Bounds from concavity in the spinless t–V model on the three-leg ladder at n = 1/3

Spinless fermions move on an infinite one-dimensional lattice with sites A, B and C in each cell. Each cell's bonds, with the far end's cell offset in brackets, are of three types:
  α (legs): A–A(1), C–C(1)
  β (legs): B–B(1)
  γ (rungs): A–B, B–C
Coordination numbers are 3 for A and C, and 4 for B.

  H = Σ_bonds [−t T_ij + V n_i n_j],

with T_ij = c†_i c_j + h.c. and n_i = c†_i c_i. Here t = 1 and V = 1.5. There are n = 1/3 fermions per site, or 1 per cell, and e is the ground-state energy per site. What do energy bounds at other values of V prove about w = ⟨∂H/∂V⟩ per site, in any ground state at V = 1.5?

Bounds on e and w are rounded outwards (lower ones down, upper ones up). Gaps come from the printed numbers.

Here w = (2/3)⟨n_i n_j on α bonds⟩ + (1/3)⟨n_i n_j on β bonds⟩ + (2/3)⟨n_i n_j on γ bonds⟩, averaged over equivalent terms. The ground state at V = 1.5 is a trial state at any other V, so e(V) ≤ e(1.5) + (V − 1.5)w. A lower bound at a larger V therefore limits w from below, and one at a smaller V from above.

Lower bounds come from Anderson's argument. In a symmetry-averaged state equivalent terms have equal means, so one cell of H − μ Σ n_i has the same mean as any cluster operator h with the same total coefficient for each type of term. That mean is at least the lowest level of h over all particle numbers. The equivalent sites are A ~ C. The coefficients are optimized on the sites A0 A1 B1 A2 B2 A3, and then on A0 B0 C0 A1 B1 C1 A2 B2 C2 A3 B3 C3 B4, in 2 s a point. Sites are named by position, so B1 is site B of cell 1. Upper bounds are from matrix-product states of bond dimension up to 56. The gap between the two is given relative to the energy that the upper bound gains over uncorrelated sites, filled at random.

At V = 1.5, with sites numbered from 1 as listed, the coefficients on six sites, at μ = 0.39, round to
  h = −0.73(T_12 + T_46)/2 − 1.27 T_24 − T_35 − 2(T_23 + T_45)/2 + 1.85(n_1 n_2 + n_4 n_6)/2 + 1.15 n_2 n_4 + 1.5 n_3 n_5 + 3(n_2 n_3 + n_4 n_5)/2 − 0.12(n_1 + n_6)/2 − 0.66(n_2 + n_4)/2 − 0.39(n_3 + n_5)/2.
With 0, 1, 2, … fermions the lowest levels are about 0.00, −2.452, −2.486, −2.479, −1.41, 1.09, 6.33. The proved minimum gives e ≥ [−2.4863 + 0.39]/3 ≥ −0.699.

At V = 3, the coefficients on six sites, at μ = 1.07, round to
  h = −0.71(T_12 + T_46)/2 − 1.29 T_24 − T_35 − 2(T_23 + T_45)/2 + 3.45(n_1 n_2 + n_4 n_6)/2 + 2.55 n_2 n_4 + 3 n_3 n_5 + 6(n_2 n_3 + n_4 n_5)/2 − 0.33(n_1 + n_6)/2 − 1.81(n_2 + n_4)/2 − 1.07(n_3 + n_5)/2.
The levels are about 0.00, −2.948, −2.949, −2.950, −1.31, 3.55, 11.79. The proved minimum gives e ≥ [−2.9496 + 1.07]/3 ≥ −0.627.

The table's other lower bounds, including all those on 13 sites, come from separate certificates that are not shown. Unless stated otherwise, what follows uses the better lower bound in each row.
V | lower bound, 6 sites | lower bound, 13 sites | upper bound | uncorrelated sites | gap
0 | −0.800 | −0.715 | – | – | –
0.375 | −0.771 | −0.679 | – | – | –
0.75 | −0.745 | −0.647 | −0.611 | 0.139 | 4.8%
1.125 | −0.721 | −0.618 | – | – | –
1.5 | −0.699 | −0.592 | −0.550 | 0.278 | 5.1%
2.25 | −0.659 | −0.549 | – | – | –
3 | −0.627 | −0.516 | −0.466 | 0.556 | 4.9%
4.5 | −0.584 | −0.470 | – | – | –
6 | −0.558 | −0.440 | – | – | –

The chords from V = 1.5 are:
  to 0: w ≤ (−0.550 + 0.715)/1.5 ≤ 0.110
  to 0.375: w ≤ (−0.550 + 0.679)/1.125 ≤ 0.115
  to 0.75: w ≤ (−0.550 + 0.647)/0.75 ≤ 0.130
  to 1.125: w ≤ (−0.550 + 0.618)/0.375 ≤ 0.182
  to 2.25: w ≥ (−0.549 + 0.550)/0.75 ≥ 0.001
  to 3: w ≥ (−0.516 + 0.550)/1.5 ≥ 0.022
  to 4.5: w ≥ (−0.470 + 0.550)/3 ≥ 0.026
  to 6: w ≥ (−0.440 + 0.550)/4.5 ≥ 0.024
So 0.026 ≤ w ≤ 0.110, from V = 4.5 and 0. The trial state has 0.072 (uncertified). With six sites the range is −0.002 to 0.167. The short chord to 2.25 is not the best, and over so small a step the gap 0.042 amounts to 0.056 in w.

At V = 0.75 the best chords go to 3 and 0: w ≥ (−0.516 + 0.611)/2.25 ≥ 0.042 and w ≤ (−0.611 + 0.715)/0.75 ≤ 0.139, against 0.090 in the trial state.
At V = 3 the best chords go to 6 and 0.75: w ≥ (−0.440 + 0.466)/3 ≥ 0.008 and w ≤ (−0.466 + 0.647)/2.25 ≤ 0.081, against 0.043 in the trial state.
These two ranges overlap, so they do not prove that w changes at all. Concavity also fills in the table: e(1.875) is at least the average of −0.592 and −0.549, so at least −0.571, and at most −0.550 + 0.375 × (0.110) ≤ −0.508.